Model of an ion on its first red and second blue sidebands: lowest level of a sector

A doublet (σz = ±1, σ₊ = σ₋† = |↑⟩⟨↓|) couples to an untruncated oscillator a. In units of a's quantum,
H = a†a + 0.5σz + 0.2(aσ₊ + a†σ₋) + 0.3(a†²σ₊ + a²σ₋).
Enclose the lowest energy E among the states that H connects to |0,↓⟩ (no quanta).

Bounds are rounded outwards (lower ones down, upper ones up). Gaps, misses and percentage errors come from the printed numbers.

aσ₊ annihilates |0,↓⟩, and a†²σ₊ and a†σ₋ alternately generate |0,↓⟩, |2,↑⟩, |3,↓⟩, |5,↑⟩, |6,↓⟩, …. In this chain d(n) = ⟨n|H|n⟩ and β(n) = ⟨n−1|H|n⟩², counting sites from 0.
|3j,↓⟩: d(2j) = 3j − 0.5, β(2j) = 0.04(3j).
|3j+2,↑⟩: d(2j+1) = (3j+2) + 0.5 = 3j + 2.5, β(2j+1) = 0.09(3j+2)(3j+1).
Thus d = −0.5, 2.5, 2.5, 5.5, 5.5, 8.5, 8.5, 11.5, … and β = 0, 0.18, 0.12, 1.8, 0.24, 5.04, 0.36, 9.9, ….

For any weight q > 0, a link can lower the energy by at most qψ(n)² + (β/q)ψ(n−1)², by a completed square. So H ≥ diag R, with R(n) = d(n) − q(n) − β(n+1)/q(n+1) and q(0) = 0. The weights q(2j) = 0.1(3j) and q(2j+1) = 3j+2 give
R(2j) = 3j − 0.5 − 0.1(3j) − 0.09(3j+1) = 2.43j − 0.59,
R(2j+1) = 3j + 2.5 − (3j+2) − 0.4 = 0.1.
So R = −0.59, 0.1, 1.84, 0.1, 4.27, … and E ≥ R(0) = −0.59.

Now keep sites 0 to 3 exact. For the tail, q(2j) = 0.8(3j) and q(2j+1) = 0.8(3j+2) give
R(2j) = 3j − 0.5 − 0.8(3j) − 0.1125(3j+1) = 0.2625j − 0.6125,
R(2j+1) = 3j + 2.5 − 0.8(3j+2) − 0.05 = 0.6j + 0.85.
Beyond site 3, R(n) ≥ R(4) = −0.0875 ≥ x = −0.5598, so there the pivots of H − x, eliminated inwards by p(n) = d(n) − x − β(n+1)/p(n+1), are at least q(n). From q(4) = 4.8, rounding down:
p(3): 6.0598 − 0.24/4.8 → 6.0098
p(2): 3.0598 − 1.8/6.0098 → 2.7602
p(1): 3.0598 − 0.12/2.7602 → 3.0163
p(0): 0.0598 − 0.18/3.0163 → 0.0001
All are positive, so E ≥ −0.5598. The state ψ = (50, −7, 1) has Σψ² = 2550 and Σdψ² = −1250 + 122.5 + 2.5 = −1125, and the links subtract 2(350√0.18 + 7√0.12) ≥ 301.83, so ⟨H⟩ ≤ (−1125 − 301.83)/2550 ≤ −0.5595.

The coupling lowers the level by S = d(0) − E ≈ 0.0597. Each row is a separate certificate, whose pivots keep more digits than the worked ones.
last site kept | lower (pivots) | upper (chain cut there) | gap/S | time
1 | −0.55981 | −0.55884 | 0.016 | 3 ms
2 | −0.55973 | −0.55959 | 0.0023 | 3 ms
3 | −0.55967771 | −0.55967694 | 1.3e-5 | 3 ms
4 | −0.559677634 | −0.559677543 | 1.5e-6 | 3 ms

The bound −0.59 misses by 51% of S, of which 47% is ⟨R⟩ − R(0) and 53% the dropped squares. Uncertified, ⟨a†a⟩ ≈ 0.0398 and ⟨σz⟩ ≈ −0.961.

Second-order perturbation theory about site 0 gives −0.5 − 0.18/3 ≈ −0.56000, which is too low by 0.54% of S. Fourth order adds (0.18/3²)(0.18/3 − 0.12/3) ≈ 0.00040, and the sum, −0.55960, is too high by 0.13% of S.

With the couplings scaled by λ, new round weights, and the miss and S taken from each row's upper bound:
λ | bound from the least R | E | its miss/S
0.25 | −0.50563 | [−0.50375, −0.50374] | 51%
0.5 | −0.52250 | [−0.51498, −0.51497] | 50%
1.5 | −0.7025 | [−0.6340, −0.6339] | 51%
2 | −0.860 | [−0.740, −0.739] | 51%
3 | −1.750 | [−1.345, −1.344] | 48%